Ising model on the hexagonal lattice of chains, with J₁, J₂, J₄ and J₅

The infinite hexagonal lattice of chains consists of the integer points (x, y, z), with metric R² = 3x² + 3xy + 3y² + 2z². Each site has a spin σ = ±1, and H = Σ J σᵢσⱼ, counting each pair once, with couplings labelled by symmetry class.

class | R² | example | pairs per site
1 | 2 | (0,0,0) to (0,0,1) | 1
2 | 3 | (0,0,0) to (1,0,0) | 3
4 | 8 | (0,0,0) to (0,0,2) | 1
5 | 9 | (0,0,0) to (1,1,0) | 3

Bound the ground-state energy per site, E₀, for (J₁, J₂, J₄, J₅) = (−5, −3, 2, 3), (−4, −1, 3, 1), (3, −1, 1, 1), (3, 2, 1, −1) and (3, 1, 2, −1).

With spatial averages C = ⟨σᵢσⱼ⟩, the energy per site is E = J₁C₁ + 3J₂C₂ + J₄C₄ + 3J₅C₅. An inequality that holds in every state of a small cluster can be averaged over all the cluster's symmetry images. That makes it a linear constraint on these moments in any configuration, periodic or not. Below, a, b, c, … are the values on a cluster's sites, in order, and brackets give the classes of their pairs. Each step adds a constraint that the last optimum violates, and minimizes E again. The steps were picked from a wider search, with the final certificate known.

For (−5, −3, 2, 3), E = −5C₁ − 9C₂ + 2C₄ + 9C₅. Term by term, E ≥ −25 at the moments (C₁, C₂, C₄, C₅) = (1, 1, −1, −1).
On the triangle a (0,0,0), b (1,0,0), c (1,1,0) [ab, bc in class 2; ac in 5], ⟨(a−b+c)²⟩ = 3 − 4C₂ + 2C₅ ≥ 1, as the sum is odd, so L₁ = 1 − 2C₂ + C₅ ≥ 0. It was −2 at the last optimum; now linear programming gives E ≥ −16 at (1, 0, −1, −1).
On the straight row a (0,0,0), b (0,0,1), c (0,0,2) [ab, bc in 1; ac in 4], (a−b+c)² ≥ 1 gives L₂ = 1 − 2C₁ + C₄ ≥ 0. It was −2; now E ≥ −12 at (1, 0, 1, −1).
On (2,0,0), (0,1,0), (1,2,0) [all pairs in class 5], (a+b+c)² ≥ 1 gives L₃ = 1 + 3C₅ ≥ 0. It was −2; now E ≥ −9 at (1, 1/3, 1, −1/3).
The certificate is E + 9 = (9/2)L₁ + 2L₂ + (3/2)L₃ + (1 − C₁), in which no term is negative. From above, a search of periodic cells suggests σ = −1 only where y ≡ 0, 1 mod 4 (4-site cell). Per cell 0 of 4, 4 of 12, 0 of 4 and 8 of 12 pairs are antiparallel, which matches the optimum, so E₀ = −9.
Relative to the ordering energy (a uniformly random configuration’s energy minus this one’s), 9, the gap went 178%, 78%, 33%, 0, and dropping one constraint reopens it to 67% (L₁), 44% (L₂) or 33% (L₃). For general couplings the multipliers are −3J₂/2 on L₁, J₄ on L₂, (J₂ + 2J₅)/2 on L₃ and −J₁ − 2J₄ on (1 − C₁). Varying J₄ alone, the proof holds for 0 ≤ J₄ ≤ 5/2. Above 5/2 the structure is beaten by σ = −1 only where y − z ≡ 0, 1 mod 4 (4-site cell), with moments (0, 1/3, −1, −1/3).

For (−4, −1, 3, 1), E = −4C₁ − 3C₂ + 3C₄ + 3C₅. With L₁ to L₃, E ≥ −5 at (0, 1/3, −1, −1/3).
The certificate is E + 5 = (3/2)L₁ + 2L₂ + (1/2)L₃ + (1 + C₄). Take σ = −1 only where y − z ≡ 0, 1 mod 4 (4-site cell). Per cell 2 of 4, 4 of 12, 4 of 4 and 8 of 12 pairs are antiparallel, which matches the optimum, so E₀ = −5.
Relative to the ordering energy, 5, dropping one constraint reopens the gap to 40% (L₁), 80% (L₂) or 20% (L₃). The simpler choice of σ = −1 only where y ≡ 0 mod 2 (2-site cell) has moments (1, −1/3, 1, −1/3), so the certificate's nonzero terms are L₁ = 4/3 and 1 + C₄ = 2, and it lies (3/2)·(4/3) + 2 = 4 above the lower bound.

For (3, −1, 1, 1), E = 3C₁ − 3C₂ + C₄ + 3C₅. With L₁ to L₃, E ≥ −6 at (−1, 1/3, −1, −1/3).
On the sites of L₂, (a+b+c)² ≥ 1 gives L₄ = 1 + 2C₁ + C₄ ≥ 0. It was −2; now E ≥ −4 at (−1, 1/3, 1, −1/3).
The certificate is E + 4 = (3/2)L₁ + (1/2)L₃ + L₄ + (1 + C₁). Take σ = −1 only where y + 2z ≡ 0, 1 mod 4 (4-site cell). Per cell 4 of 4, 4 of 12, 0 of 4 and 8 of 12 pairs are antiparallel, which matches the optimum, so E₀ = −4.
Relative to the ordering energy, 4, the gap went 50%, 0, and dropping one constraint reopens it to 50% (L₁), 25% (L₃) or 50% (L₄). As C₄ = 1 + L₄ − 2(1 + C₁), and C₄ ≤ 1 always, any configuration within ε of E₀ has 1 − 2ε ≤ C₄ ≤ 1.

For (3, 2, 1, −1), E = 3C₁ + 6C₂ + C₄ − 3C₅. With L₁ to L₄, E ≥ −11 at (−1, −1, 1, 1).
On (0,0,0), (1,0,0), (0,1,0) [all pairs in class 2], (a+b+c)² ≥ 1 gives L₅ = 1 + 3C₂ ≥ 0. It was −2; now E ≥ −7 at (−1, −1/3, 1, 1).
The certificate is E + 7 = L₄ + 2L₅ + (1 + C₁) + 3(1 − C₅). Take σ = −1 only where 2x − 2y + 3z ≡ 0, 1, 2 mod 6 (6-site cell). Per cell 6 of 6, 12 of 18, 0 of 6 and 0 of 18 pairs are antiparallel, which matches the optimum, so E₀ = −7.
Relative to the ordering energy, 7, the gap went 57%, 0, and dropping one constraint reopens it to 29% (L₄) or 57% (L₅). For general couplings the multipliers are J₄ on L₄, J₂ on L₅, J₁ − 2J₄ on (1 + C₁) and −3J₅ on (1 − C₅). Varying J₄ alone, the proof holds for 0 ≤ J₄ ≤ 3/2. Above 3/2 the structure is beaten by σ = −1 only where 4x − 4y + 3z ≡ 0, 1, 3, 5, 8, 10 mod 12 (12-site cell), with moments (0, −1/3, −1, 1).

For (3, 1, 2, −1), E = 3C₁ + 3C₂ + 2C₄ − 3C₅. With L₁ to L₅, E ≥ −6 at (0, −1/3, −1, 1).
The certificate is E + 6 = (3/2)L₄ + L₅ + (1/2)(1 + C₄) + 3(1 − C₅). Take σ = −1 only where 4x − 4y + 3z ≡ 0, 1, 3, 5, 8, 10 mod 12 (12-site cell). Per cell 6 of 12, 24 of 36, 12 of 12 and 0 of 36 pairs are antiparallel, which matches the optimum, so E₀ = −6.
Relative to the ordering energy, 6, dropping one constraint reopens the gap to 50% (L₄) or 33% (L₅). As C₁ = (1/2)L₄ − (1/2)(1 + C₄), any configuration within ε of E₀ has −ε ≤ C₁ ≤ (1/3)ε.

The searches whose results were kept took under 0.01 s, with candidate clusters and inequalities already listed.